Sum-rule bounds on the π polarizability of 2-borylfuran

2-Borylfuran, C₄H₅BO, is the planar ring O–C(BH₂)–CH–CH–CH, numbered 1 to 5 in that order, with B6 on C2. The ring atoms lie on a circle in the yz plane, with z pointing from its centre to O1 and numbers increasing from +z towards +y, and outside bonds are radial (120° angles within substituents). It has O1–C2 = 1.37, C2–C3 = 1.40, C3–C4 = 1.42, C4–C5 = 1.38, C5–O1 = 1.33, C2–B6 = 1.51, B–H = 1.19 and C–H = 1.09 Å. Ĥ is the Coulomb Hamiltonian of 6 π electrons (36 more are frozen) in 6 orbitals: π₁² π₂² π₃² of Hartree–Fock (RHF) in cc-pVDZ, and the 3 virtual π combinations closest to the STO-3G space. Its rounded integrals define a finite-basis problem, not the continuum one. Energies are in Eh, with totals counted from E(RHF) = −253.906 Eh. The Fock levels are π₁ −0.641 (62% on O1), π₂ −0.400, π₃ −0.327 (37% on C2), π₄ 0.150 (47% on B6), π₅ 0.303 and π₆ 0.384 (33% on C2). Percentages are uncertified weights of orbitals on atoms and, below, of vectors in excitations i → a of the RHF determinant (only the largest are listed).

ψ is the lowest of 175 ¹A′ states (in Cs). An excited state n, at ω above it, has strength s = |⟨n|Y|ψ⟩|², where Y sums the electrons' coordinates. Bound α_yy = 2Σs/ω, and likewise α_zz, in atomic units, from the sums m_k = Σsωᵏ, which are expectation values in ψ, and a sharp floor under ω. Bounds are rounded outwards. Widths are taken from the printed bounds; other table entries, intermediate steps and diagnostics use unrounded values.

Y takes ψ into 174 excited ¹A′ states, as 73% π₃ → π₄, 12% π₂ → π₆ and 4.3% π₂ → π₅. The lowest (48% π₃ → π₄) has ω ≥ Δ = 0.268. Both ψ and Δ come from an untimed diagonalization, and are then verified. The sums are m₀ = 4.35409, m₁ = 1.55408, m₂ = 0.617643 and m₃ = 0.281570. Putting every ω at Δ gives Unsöld's α_yy ≤ 2m₀/Δ = 8.7082/0.268 ≈ 32.5. The mean is a₁ = m₁/m₀ = 0.35692, so by convexity α_yy ≥ 8.7082/0.35692 ≈ 24.3. With the variance b₁² = m₂/m₀ − a₁² ≈ 0.01446, the worst case is a 2×2 matrix with elements a₁, b₁ and a* that has one level at Δ. That needs a* = 0.268 + 0.01446/(0.35692 − 0.268) ≈ 0.4306, so α_yy ≤ 8.7082/(0.35692 − 0.01446/0.4306) ≈ 27.0. From m₃ the true element is a₂ ≈ 0.6139, and 8.7082/(0.35692 − 0.01446/0.6139) ≈ 26.12 is a lower bound again. In general the sums through m_2k fix k Lanczos steps, and α_yy = 2m₀/(a₁ − b₁²/(a₂ − b₂²/…)). As the derivatives of 1/ω alternate in sign, this is too low when cut off after a_k (Gauss), and too high when closed by the a* that puts a pole at Δ (Radau):
k | a_k | b_k | a* | α_yy ≥ | ≤ | width/middle
1 | 0.3569 | 0.1202 | 0.4306 | 24.3 | 27.0 | 11%
2 | 0.6139 | 0.2971 | 0.7495 | 26.12 | 26.57 | 1.7%
3 | 1.138 | 0.4071 | 0.6942 | 26.391 | 26.478 | 0.33%
4 | 1.295 | 0.4751 | 0.6436 | 26.431 | 26.450 | 0.072%
5 | 1.339 | 0.7544 | 1.086 | 26.4384 | 26.4445 | 0.023%

The 5 steps take 0.2 ms. At k = 2, Gauss puts the rounded strengths 3.767 at 0.309 and 0.588 at 0.661, and Radau 2.481 at 0.268, 1.811 at 0.457 and 0.062 at 0.995. The uncertified spectrum's main lines are 1.54 at 0.268 (48% π₃ → π₄), 1.51 at 0.308 (39% π₃ → π₄) and 0.745 at 0.513 (45% π₂ → π₆). Radau's pole at Δ gives 70% of its bound, and the real level 44% of α_yy. The upper side has 28% of the unrounded slack. The oscillator strengths sum to 2m₁ = 3.11, against 6 active electrons.

Z takes ψ into 174 excited ¹A′ states, as 31% π₂ → π₄, 25% π₃ → π₅ and 16% π₂ → π₅. The lowest (48% π₃ → π₄) has ω ≥ Δ = 0.268. Here m₀ = 3.647, so α_zz ≤ 7.295/0.268 ≈ 27.3, and then:
k | a_k | b_k | a* | α_zz ≥ | ≤ | width/middle
1 | 0.4535 | 0.1039 | 0.3262 | 16.0 | 17.4 | 8.4%
2 | 0.6200 | 0.2694 | 0.5151 | 16.72 | 16.93 | 1.2%
3 | 0.9070 | 0.3858 | 0.6478 | 16.826 | 16.868 | 0.25%

By each table's last row, the difference α_yy − α_zz lies in [9.5704, 9.6185], and its sign is settled at k = 1. At a frequency ν < 0.268, 2/ω becomes 1/(ω − ν) + 1/(ω + ν). At k = 5, the ν² coefficient of α_yy lies in [283.0, 284.4], and α_yy(ν) in:
ν | k = 1 | k = 2 | k = 5
0.08 | [25.6, 29.2] | [27.89, 28.63] | [28.398, 28.417]
0.16 | [30.5, 39.2] | [35.1, 38.0] | [36.88, 37.06]
0.24 | [44.5, 113.7] | [63.1, 104.6] | [81.6, 91.4]